Handy–Bessis bounds for a planar rotor in the potential cos 2φ − 8 sin 3φ

A planar rotor has H = n² + V in units of its rotational constant, with V = cos 2φ − 8 sin 3φ and n = −i d/dφ on functions of period 2π. V has a local minimum of −9.00 at φ ≈ −1.57; local minima of −7.52 at φ ≈ 0.548 and 2.59; a local maximum of 7.00 at φ ≈ 1.57; local maxima of 8.52 at φ ≈ −2.64 and −0.500. Bound the lowest level, E₀.

Bounds, including derived ones, are rounded outwards (lower ones down, upper ones up). Widths come from the printed numbers.

The lowest state has no node, so cₜ = ∫ψ cos tφ dφ and sₜ = ∫ψ sin tφ dφ are the moments of a positive measure. For a test function h, (H − E)h = R with
  R = −h″ + (cos 2φ − 8 sin 3φ − E)h.
At E = E₀, ∫Rψ dφ = 0. Taking h = cos tφ and sin tφ gives
  0.5cₜ₊₂ + [t² − E]cₜ + 0.5cₜ₋₂ − 4sₜ₊₃ + 4sₜ₋₃ = 0
  4cₜ₊₃ − 4cₜ₋₃ + 0.5sₜ₊₂ + [t² − E]sₜ + 0.5sₜ₋₂ = 0
With c₀ = 1, in terms of E, c₁, s₁, c₂, s₂ and c₃,
  s₃ = −0.125E + 0.125c₂
  c₄ = (E − 8s₁ + 16Es₁ + 63c₂)/64
  s₄ = 0.375c₁ − 0.25Ec₁ − s₂ + 0.125c₃
  c₅ = (61c₁ + 2Ec₁ − 56s₂ + 16Es₂ − c₃)/64
  s₅ = (64 + E − 520s₁ + 16Es₁ + 575c₂ − 128Ec₂)/512

Their Toeplitz matrix must be positive. Where that fails, some h has R > 0, which the integral above forbids at E₀. The table has the best bounds found as more moments are used, each with an exactly checked h. Diagonalization guides the search for E. The interval's width is relative to the first excitation energy, E₁ − E₀ ≈ 1.09.

moments up to | matrix size | E₀ | width | seconds
harmonic 4 | 5 | [−8.53, 7.64] | 15 | 0.03
harmonic 6 | 7 | [−5.19, 0.04] | 4.8 | 0.03
harmonic 8 | 9 | [−4.68, 0.02] | 4.3 | 0.05
harmonic 10 | 11 | [−3.67, −3.22] | 0.41 | 0.08
harmonic 12 | 13 | [−3.489, −3.424] | 0.060 | 0.1
harmonic 14 | 15 | [−3.4624, −3.4545] | 0.0072 | 0.1
harmonic 16 | 17 | [−3.45876, −3.45806] | 6.4×10⁻⁴ | 0.2
harmonic 20 | 21 | [−3.4584140, −3.4584105] | 3.2×10⁻⁶ | 0.4
harmonic 24 | 25 | [−3.45841227, −3.45841225] | 1.8×10⁻⁸ | 0.7

Perturbation theory about the free rotor multiplies its lowest state by 1 + h₁ + h₂ + …, with
  h₁ = (−9 cos 2φ + 32 sin 3φ)/36
  h₂ = (−374400 sin φ + 2025 cos 4φ − 14976 sin 5φ − 25600 cos 6φ)/259200
Its energy term vanishes at order 3. Its partial sums, of the terms as rounded, compare with the best bounds on E₀ as follows.

order | energy term | sum | (sum − nearer bound)/(E₁ − E₀)
0 and 1 | 0 | 0 | 3.2
2 | −265/72 ≈ −3.6806 | −3.6806 | −0.20
4 | ≈ 0.3081 | −3.3725 | 0.079
5 | −245/432 ≈ −0.5671 | −3.9396 | −0.44
6 | ≈ −1.1070 | −5.0466 | −1.5

Let E* be the lowest level for V = cos 2φ − 4 sin 3φ. With test functions h,
  R = −h″ + (cos 2φ − 4 sin 3φ − E)h
  0.5cₜ₊₂ + [t² − E]cₜ + 0.5cₜ₋₂ − 2sₜ₊₃ + 2sₜ₋₃ = 0
  2cₜ₊₃ − 2cₜ₋₃ + 0.5sₜ₊₂ + [t² − E]sₜ + 0.5sₜ₋₂ = 0
  s₃ = −0.25E + 0.25c₂
  c₄ = (E − 4s₁ + 8Es₁ + 15c₂)/16
  s₄ = 0.75c₁ − 0.5Ec₁ − s₂ + 0.25c₃
Moments up to harmonic 24 put E* in [−1.20709245, −1.20709244], and E* − E₀ in [2.25131980, 2.25131983].